Josephson array at offset charge 2/5 on the zigzag chain: moment bootstrap

On the infinite zigzag chain (short bonds join i to i + 1, and long bonds i to i + 2), each site has a phase θ and an integer charge n = −i∂/∂θ. A site has 2 short bonds and 2 long bonds. With ν = n − 2/5 and θ_ij = θ_i − θ_j,
H = ½ Σ ν_i² − 0.1 Σ_short cos θ_ij − 0.025 Σ_long cos θ_ij.
Bound the ground-state energy per site, e.

Bounds and proved ranges are rounded outwards (lower ends down, upper ends up). Gaps come from the rounded bounds.

A first lower bound is an uncertainty relation. Let C + iS = 0.1 Σ_short exp i(θ − θ_j) + 0.025 Σ_long exp i(θ − θ_j) around a site, so that C² + S² ≤ 1/16. For A = ν − i(0.9)S, A†A ≥ 0 reads ν² ≥ 0.9C − 0.81S². A site's energy is at least ½ν² − ½C ≥ 0.405C² − 0.05C − 0.0253125, so e ≥ −0.027. Using instead ν² ≥ 0.16 and C ≤ 1/4 gives −0.045.

Trial states give the upper bounds 0.07668 from a mean-field product with ⟨n⟩ = 0.15 and |⟨exp iθ⟩| = 0.41; 0.07347 from a product of clusters of 4 sites; 0.07278, 0.07164, 0.07150 and 0.07150 from matrix-product states of bond dimension 2, 4, 8 and 12.

The bootstrap works with the moments of a large periodic lattice's ground state, which stays a ground state when averaged over the space group, complex conjugation and the global phase. Let 1 be a neighbour of site 0 across a short bond and 2 be a neighbour across a long bond, with a prime for another such neighbour, and average over the choices. Products are Weyl-ordered. Then
e = ½⟨ν²⟩ − 0.1⟨cos(θ₀ − θ₁)⟩ − 0.025⟨cos(θ₀ − θ₂)⟩.
Minimizing this under constraints that the ground state obeys gives a lower bound. For any operators O, the matrix ⟨O†O′⟩ is positive (positivity), and ⟨[H, O]⟩ = 0 (stationarity). As no O can lower the energy, the matrix G(O, O′) = ½⟨O†[H, O′] + O′†[H, O]⟩ is positive too (stability). For example,
⟨[H, ν₀ exp i(θ₀ − θ₁)]⟩ = −0.05 − 0.05⟨cos(θ₁ − θ₁′)⟩ − 0.025⟨cos(θ₁ − θ₂)⟩ − ⟨ν₀ν₁ cos(θ₀ − θ₁)⟩ + ⟨ν₀² cos(θ₀ − θ₁)⟩ + 0.05⟨cos(2θ₀ − 2θ₁)⟩ + 0.05⟨cos(2θ₀ − θ₁ − θ₁′)⟩ + 0.025⟨cos(2θ₀ − θ₁ − θ₂)⟩ = 0
⟨[H, ν₀ exp i(θ₀ − θ₂)]⟩ = −0.0125 − 0.1⟨cos(θ₁ − θ₂)⟩ − 0.0125⟨cos(θ₂ − θ₂′)⟩ − ⟨ν₀ν₂ cos(θ₀ − θ₂)⟩ + ⟨ν₀² cos(θ₀ − θ₂)⟩ + 0.0125⟨cos(2θ₀ − 2θ₂)⟩ + 0.1⟨cos(2θ₀ − θ₁ − θ₂)⟩ + 0.0125⟨cos(2θ₀ − θ₂ − θ₂′)⟩ = 0
G(exp(iθ), exp(iθ)) = 1/2 + ⟨ν⟩
G(exp(−iθ), exp(−iθ)) = 1/2 − ⟨ν⟩
G(exp i(θ₀ − θ₁), exp i(θ₀ − θ₁)) = 1

The first rung is positivity for the operators 1, ν₀, and ν_j and exp ±iθ_0j for the 4 neighbours j of site 0. Later rungs add stationarity and stability, which grow with the moments in use, and these groups of operators (not counting any that the first rung has):
phases (29 operators): exp iθ within seven steps
far (42 operators): ν and exp iθ_ij on bonds with an end within two steps
two-step (20 operators): exp iθ_ik for two-step paths ijk that contain site 0
doubles (44 operators): exp 2iθ_ij on bonds at site 0, and exp ±i(θ_ji + θ_jk) for paths ijk that contain site 0
kicks (52 operators): exp iθ_i times 1, ν_i, ν_j or exp iθ_ij, and adjoints, on the same bonds
currents (16 operators): ν_i exp ±iθ_ij there
integers: ⟨O†N(N − 1)O′⟩ is positive for phase factors O, as N = n₀ or n₀ + n_j is a whole number
Each dual certificate is checked in interval arithmetic. Its residual is controlled by a priori bounds from ⟨ν²⟩ ≤ 0.42, which holds because e is at most the energy of n = 0.

Each row keeps the earlier constraints. Where there was a choice, the first column shows the gap that each candidate would leave, and the best was taken. Gaps to 0.07150 are relative to the best trial state's gain over the state n = 0, which is 0.08 − 0.07150 = 0.00850.
gap if added | added | moments | largest matrix | e ≥ | gap | seconds (other candidates excluded)
– | first rung | 23 | 14 | −0.01515 | 1019% | 0.01
phases 1019%, far 1004%, two-step 986%, doubles 937%, kicks 920%, currents 920%, integers 321%, stationarity 1019%, stability 1019% | integers | 127 | 14 | 0.04425 | 321% | 0.03
phases 306%, far 285%, two-step 274%, doubles 250%, kicks 86%, currents 81%, stationarity 269%, stability 321% | currents | 136 | 30 | 0.06463 | 81% | 0.04
phases 76%, far 69%, two-step 67%, doubles 72%, kicks 75%, stationarity 73%, stability 81% | two-step | 420 | 50 | 0.06583 | 67% | 0.2
phases 67%, far 64%, doubles 59%, kicks 67%, stationarity 57%, stability 67% | stationarity | 420 | 50 | 0.06663 | 57% | 0.2
phases 57%, far 54%, doubles 48%, kicks 55%, stability 57% | doubles | 683 | 94 | 0.06739 | 48% | 0.5
phases 48%, far 45%, kicks 48%, stability 48% | far | 974 | 130 | 0.06767 | 45% | 1
phases 45%, kicks 45%, stability 45% | phases | 994 | 130 | 0.06767 | 45% | 2
kicks 45%, stability 45% | kicks | 1079 | 130 | 0.06767 | 45% | 2
– | stability | 1442 | 130 | 0.06767 | 45% | 3
The last rung has 98 stationarity equations. Its gap is 909% without integers, 62% without currents, 57% without stationarity, 51% without doubles, 48% without far, 48% without two-step and still 45% without any one of stability, phases or kicks.

Some optimal moments of the first and last rungs follow. They are uncertified, and quantities at an optimum use their unrounded values. Extremizing a moment on the last rung, with the energy held below the best trial state's, proves a range for it. A dash marks a first-rung moment that isn't in e.
moment | first rung | last rung | proved range
⟨ν⟩ | – | −0.18 | −0.35 to −0.03
⟨ν²⟩ | 0.030 | 0.214 | 0.180 to 0.244
⟨cos(θ₀ − θ₁)⟩ | 0.25 | 0.32 | 0.15 to 0.42
⟨cos(θ₀ − θ₂)⟩ | 0.21 | 0.28 | 0.10 to 0.38
⟨ν₀ν₁⟩ | – | −0.004 | −0.10 to 0.12
⟨cos(2θ₀ − 2θ₁)⟩ | – | 0.006 | −0.033 to 0.056
The mean charge ⟨n⟩ = ⟨ν⟩ + 2/5 is strictly between 0 and 1, which excludes a Mott insulator of integer filling. In all, 0.06767 ≤ e ≤ 0.07150.

With integers, currents, two-step, stationarity and doubles added, at other Josephson couplings:
factor | e ≥ | trial state's e | ⟨ν⟩
1/4 | 0.0796613 | 0.0796623 | −0.40001 to −0.39997
1/2 | 0.078610 | 0.078626 | −0.4001 to −0.3987
2 | 0.016 | 0.028 | −0.26 to 0.13
4 | −0.114 | −0.093 | −0.25 to 0.20